Ising model on the Shastry–Sutherland lattice, with J₁, J₂, J₃, J₆ and J₇

The infinite Shastry–Sutherland lattice has sites (1,−2), (−2,−1), (2,1), (−1,2), repeated with periods (6,0) and (0,6), with metric R² = x² + y². Each site has a spin σ = ±1, and H = Σ J σᵢσⱼ, counting each pair once, with couplings labelled by symmetry class.

class | R² | example | pairs per site
1 | 8 | (4,−1) to (2,1) | 1/2
2 | 10 | (2,1) to (−1,2) | 2
3 | 20 | (−2,−1) to (2,1) | 1
6 | 36 | (−4,1) to (2,1) | 2
7 | 58 | (−5,−2) to (2,1) | 2

Bound the ground-state energy per site, E₀, for (J₁, J₂, J₃, J₆, J₇) = (20, 9, 5, 4, 3), (3, 2, 1, 1, 1), (3, −2, 1, 1, −1) and (6, −3, 3, 2, −1).

With spatial averages C = ⟨σᵢσⱼ⟩, the energy per site is E = (1/2)J₁C₁ + 2J₂C₂ + J₃C₃ + 2J₆C₆ + 2J₇C₇. An inequality that holds in every state of a small cluster can be averaged over all the cluster's symmetry images. That makes it a linear constraint on these moments in any configuration, periodic or not. Below, a, b, c, … are the values on a cluster's sites, in order, and brackets give the classes of their pairs. Each step adds a constraint that the last optimum violates, and minimizes E again. The steps were picked from a wider search, with the final certificate known.

For (20, 9, 5, 4, 3), E = 10C₁ + 18C₂ + 5C₃ + 8C₆ + 6C₇. Term by term, E ≥ −47 at the moments (C₁, C₂, C₃, C₆, C₇) = (−1, −1, −1, −1, −1).
On the triangle a (2,1), b (−1,2), c (1,4) [bc in class 1; ab, ac in 2], ⟨(a+b+c)²⟩ = 3 + 2C₁ + 4C₂ ≥ 1, as the sum is odd, so L₁ = 1 + C₁ + 2C₂ ≥ 0. It was −2 at the last optimum; now linear programming gives E ≥ −29 at (−1, 0, −1, −1, −1).
On the triangle a (1,−2), b (8,1), c (1,4) [ac in 6; ab, bc in 7], (a+b+c)² ≥ 1 gives L₂ = 1 + C₆ + 2C₇ ≥ 0. It was −2; now E ≥ −23 at (−1, 0, −1, −1, 0).
On (1,−2), (−1,2), (1,4) [bc in 1; ab in 3; ac in 6], (a+b+c)² ≥ 1 gives L₃ = 1 + C₁ + C₃ + C₆ ≥ 0. It was −2; now E ≥ −21 at (1, −1, −1, −1, 0).
On (1,−2), (2,1), (1,4) [ab, bc in 2; ac in 6], (a+b+c)² ≥ 1 gives L₄ = 1 + 2C₂ + C₆ ≥ 0. It was −2; now E ≥ −17 at (0, −1/2, −1, 0, −1/2).
On (1,−2), (2,1), (−1,2) [ab, bc in 2; ac in 3], (a+b+c)² ≥ 1 gives L₅ = 1 + 2C₂ + C₃ ≥ 0. It was −1; now E ≥ −47/3 at (−1/3, −1/3, −1/3, −1/3, −1/3).
On (4,−1), (−1,2), (1,4) [bc in 1; ab, ac in a further class 5, with R² = 34], (b+c−a)² ≥ 1 gives 1 + C₁ − 2C₅ ≥ 0. On a (1,−2), b (4,−1), c (2,1), d (8,1), e (1,4) [bc in 1; ab, ac, ce in 2; bd in 3; be in 5; ae, cd in 6; ad, de in 7], ⟨(a+b+c+d+e)²⟩ = 5 + 2C₁ + 6C₂ + 2C₃ + 4C₆ + 4C₇ + 2C₅ ≥ 1, so 2 + C₁ + 3C₂ + C₃ + 2C₆ + 2C₇ + C₅ ≥ 0. Adding these two with weights 1 and 2 cancels C₅ and leaves L₆ = 5 + 3C₁ + 6C₂ + 2C₃ + 4C₆ + 4C₇ ≥ 0. It was −4/3; now E ≥ −41/3 at (−1/3, −1/3, −1/3, −1/3, 0).
On (4,−1), (−1,2), (1,4) [bc in 1; ab, ac in 5], (b+c−a)² ≥ 1 gives 1 + C₁ − 2C₅ ≥ 0. On a (−2,−1), b (4,−1), c (2,1), d (−1,2), e (5,2) [bc in 1; ad, be, cd, ce in 2; ac in 3; bd in 5; ab, de in 6; ae in 7], ⟨(a+b+c+d+e)²⟩ = 5 + 2C₁ + 8C₂ + 2C₃ + 4C₆ + 2C₇ + 2C₅ ≥ 1, so 2 + C₁ + 4C₂ + C₃ + 2C₆ + C₇ + C₅ ≥ 0. Adding these two with weights 1 and 2 cancels C₅ and leaves L₇ = 5 + 3C₁ + 8C₂ + 2C₃ + 4C₆ + 2C₇ ≥ 0. It was −2/3; now E ≥ −27/2 at (−1/2, −1/4, −1/2, 0, −1/4).
On (4,−1), (−1,2), (1,4) [bc in 1; ab, ac in 5], (b+c−a)² ≥ 1 gives 1 + C₁ − 2C₅ ≥ 0. On a (−2,−1), b (2,1), c (−1,2), d (5,2), e (1,4) [ce in 1; ac, bc, bd, be in 2; ab, de in 3; ae in 5; cd in 6; ad in 7], ⟨(a+b+c+d+e)²⟩ = 5 + 2C₁ + 8C₂ + 4C₃ + 2C₆ + 2C₇ + 2C₅ ≥ 1, so 2 + C₁ + 4C₂ + 2C₃ + C₆ + C₇ + C₅ ≥ 0. Adding these two with weights 1 and 2 cancels C₅ and leaves L₈ = 5 + 3C₁ + 8C₂ + 4C₃ + 2C₆ + 2C₇ ≥ 0. It was −1; now E ≥ −67/5 at (−3/5, −1/5, −1/5, −1/5, −1/5).
The certificate is E + 67/5 = (7/2)L₁ + (7/5)L₃ + (13/10)L₆ + (3/10)L₇ + (1/10)L₈, in which no term is negative. From above, a search of periodic cells suggests σ = −1 only where 4x + 3y ≡ 1, 2, 4, 5, 8, 10, 13, 14, 16, 17 mod 30 (20-site cell). Per cell 8 of 10, 24 of 40, 12 of 20, 24 of 40 and 24 of 40 pairs are antiparallel, which matches the optimum, so E₀ = −67/5.
Relative to the ordering energy (a uniformly random configuration’s energy minus this one’s), 67/5, the gap went 251%, 116%, 72%, 57%, 27%, 17%, 2.0%, 0.75%, 0, and dropping one constraint reopens it to 21% (L₁), 7.0% (L₃), 5.5% (L₆), 1.3% (L₇) or 0.75% (L₈). For general couplings the multipliers are (J₁ − J₃ − 2J₆)/2 on L₁, (3J₁ − 6J₂ + 2J₃ + 4J₆ − 6J₇)/10 on L₃, (J₁ − 2J₂ − J₃ − 2J₆ + 8J₇)/10 on L₆, (6J₂ + 16J₆ − 3J₁ − 2J₃ − 14J₇)/20 on L₇ and (2J₂ + 6J₃ + 2J₇ − J₁ − 8J₆)/20 on L₈. Varying J₂ alone, the proof holds for 8 ≤ J₂ ≤ 34/3. Below 8 the structure is beaten by σ = −1 only where 3x − y ≡ 1, 11 mod 12 (8-site cell), with moments (−1, 0, 1, −1, 0). Above 34/3 it is beaten by σ = −1 only where x − y ≡ 1, 3 mod 8 (16-site cell), with moments (0, −1/2, 0, 0, −1/2).

For (3, 2, 1, 1, 1), E = (3/2)C₁ + 4C₂ + C₃ + 2C₆ + 2C₇. With L₁ to L₈, E ≥ −3 at (0, −1/2, 0, 0, −1/2).
The certificate is E + 3 = (3/8)L₁ + (1/4)L₂ + (1/4)L₄ + (1/4)L₅ + (3/8)L₆. Take σ = −1 only where x − y ≡ 1, 3 mod 8 (16-site cell). Per cell 4 of 8, 24 of 32, 8 of 16, 16 of 32 and 24 of 32 pairs are antiparallel, which matches the optimum, so E₀ = −3.
Relative to the ordering energy, 3, dropping one constraint reopens the gap to 17% (L₁) or 5.6% (L₂). Dropping just L₄, L₅ or L₆ costs nothing. The simpler choice of σ = −1 only where 3x − y ≡ 1, 11 mod 12 (8-site cell) has moments (−1, 0, 1, −1, 0), so the certificate's nonzero term is L₅ = 2, and it lies (1/4)·2 = 1/2 above the lower bound.

For (3, −2, 1, 1, −1), E = (3/2)C₁ − 4C₂ + C₃ + 2C₆ − 2C₇. With L₁ to L₈, E ≥ −17/2 at (−1, 1, 1, −1, 1).
On the sites of L₄, (a−b+c)² ≥ 1 gives L₉ = 1 − 2C₂ + C₆ ≥ 0. It was −2; now E ≥ −13/2 at (−1, 1, −1, 1, 1).
On (−2,−1), (2,1), (5,2) [bc in 2; ab in 3; ac in 7], (a+b−c)² ≥ 1 gives L₁₀ = 1 − C₂ + C₃ − C₇ ≥ 0. It was −2; now E ≥ −31/6 at (−1, 1/3, 1/3, −1/3, 1).
On the sites of L₂, (a−b+c)² ≥ 1 gives L₁₁ = 1 + C₆ − 2C₇ ≥ 0. It was −4/3; now E ≥ −9/2 at (−1, 1, 1, 1, 1).
On the sites of L₁, (b+c−a)² ≥ 1 gives L₁₂ = 1 + C₁ − 2C₂ ≥ 0. It was −2; now E ≥ −7/2 at (−1/3, 1/3, −1/3, −1/3, 1/3).
On (4,−1), (−1,2), (1,4) [bc in 1; ab, ac in 5], (a+b+c)² ≥ 1 gives 1 + C₁ + 2C₅ ≥ 0. On a (−2,−1), b (4,−1), c (2,1), d (−1,2), e (5,2) [bc in 1; ad, be, cd, ce in 2; ac in 3; bd in 5; ab, de in 6; ae in 7], ⟨(a+b+c−d−e)²⟩ = 5 + 2C₁ − 8C₂ + 2C₃ + 4C₆ − 2C₇ − 2C₅ ≥ 1, so 2 + C₁ − 4C₂ + C₃ + 2C₆ − C₇ − C₅ ≥ 0. Adding these two with weights 1 and 2 cancels C₅ and leaves L₁₃ = 5 + 3C₁ − 8C₂ + 2C₃ + 4C₆ − 2C₇ ≥ 0. It was −4/3; now E ≥ −3 at (−2/3, 1/6, −1/3, 0, 1/2).
The certificate is E + 3 = (1/4)L₁₀ + (1/2)L₁₁ + (3/8)L₁₂ + (3/8)L₁₃. Take σ = −1 only where 3x + y ≡ 1, 3 mod 8 (16-site cell). Per cell 4 of 8, 8 of 32, 8 of 16, 16 of 32 and 8 of 32 pairs are antiparallel, and the moments are (0, 1/2, 0, 0, 1/2), so E₀ = −3.
Relative to the ordering energy, 3, the gap went 183%, 117%, 72%, 50%, 17%, 0, and dropping one constraint reopens it to 17% (L₁₀), 17% (L₁₁), 17% (L₁₂) or 17% (L₁₃). The simpler choice of σ = −1 only where 3x − y ≡ 1, 11 mod 12 (8-site cell) has moments (−1, 0, 1, −1, 0), so the certificate's nonzero term is L₁₀ = 2, and it lies (1/4)·2 = 1/2 above the lower bound.

For (6, −3, 3, 2, −1), E = 3C₁ − 6C₂ + 3C₃ + 4C₆ − 2C₇. With L₁ to L₁₃, E ≥ −26/5 at (1/5, 1/5, −3/5, −3/5, 1/5).
On a (1,−2), b (−2,−1), c (4,−1), d (2,1), e (8,1), f (−1,2), g (1,4), add these lines, whose means follow the arrows:
  cd + fg → 2C₁
  −(ab + ac + ad + bf + df + dg) → −6C₂
  af + bd + ce → 3C₃
  ag + bc + de → 3C₆
  −(ae + eg) → −2C₇
Over 2⁷ states the least sum is −4, so L₁₄ = 4 + 2C₁ − 6C₂ + 3C₃ + 3C₆ − 2C₇ ≥ 0. It was −4/5; now E ≥ −34/7 at (−5/7, 1/7, −1/7, −1/7, 3/7).
On (4,−1), (−1,2), (1,4) [bc in 1; ab, ac in 5], (a+b+c)² ≥ 1 gives 1 + C₁ + 2C₅ ≥ 0. On a (1,−2), b (4,−1), c (2,1), d (8,1), e (1,4) [bc in 1; ab, ac, ce in 2; bd in 3; be in 5; ae, cd in 6; ad, de in 7], ⟨(b+c+d−a−e)²⟩ = 5 + 2C₁ − 6C₂ + 2C₃ + 4C₆ − 4C₇ − 2C₅ ≥ 1, so 2 + C₁ − 3C₂ + C₃ + 2C₆ − 2C₇ − C₅ ≥ 0. Adding these two with weights 1 and 2 cancels C₅ and leaves L₁₅ = 5 + 3C₁ − 6C₂ + 2C₃ + 4C₆ − 4C₇ ≥ 0. It was −4/7, but (−1/7, 1/7, −1/7, −5/7, 1/7) still reaches −34/7.
On a (1,−2), b (−2,−1), c (4,−1), d (2,1), e (−1,2), f (5,2), g (1,4), k (−2,5), l (4,5), add:
  12eg + 6cd → 18C₁
  −2(ad + de + df + dg) − 3(ab + ac + cf + fl) − 6(be + ek + gk + gl) → −44C₂
  5(ae + fg) + 2(bd + dl) → 14C₃
  5(ag + ef) + 4(bc + bk + cl + kl) → 26C₆
  −3(ak + al + bf + fk) → −12C₇
  2af − 2dk → 0, in a further class 4, with R² = 32
  2(ce + cg) − 2(bg + el) → 0, in class 5
Over 2⁹ states the least sum is −30, so L₁₆ = 15 + 9C₁ − 22C₂ + 7C₃ + 13C₆ − 6C₇ ≥ 0. It was −4/7; now E ≥ −24/5 at (−3/5, 1/5, −1/5, −1/5, 1/5).
The certificate is E + 24/5 = (7/10)L₃ + (1/10)L₁₃ + (2/5)L₁₄ + (1/10)L₁₅ + (1/10)L₁₆. Take σ = −1 only where 4x + 3y ≡ 1, 5, 8, 10, 14, 16, 19, 23 mod 30 (20-site cell). Per cell 8 of 10, 16 of 40, 12 of 20, 24 of 40 and 16 of 40 pairs are antiparallel, which matches the optimum, so E₀ = −24/5.
Relative to the ordering energy, 24/5, the gap went 8.3%, 1.2%, 1.2%, 0, and dropping one constraint reopens it to 8.7% (L₃), 4.2% (L₁₄), 1.2% (L₁₅) or 1.2% (L₁₆). Dropping just L₁₃ costs nothing. As C₂ = 1/5 + (1/5)L₃ − (2/5)L₁₃ − (1/10)L₁₄ + (1/10)L₁₅ + (1/10)L₁₆, any configuration within ε of E₀ has 1/5 − 4ε ≤ C₂ ≤ 1/5 + ε.

The searches whose results were kept took 1 s.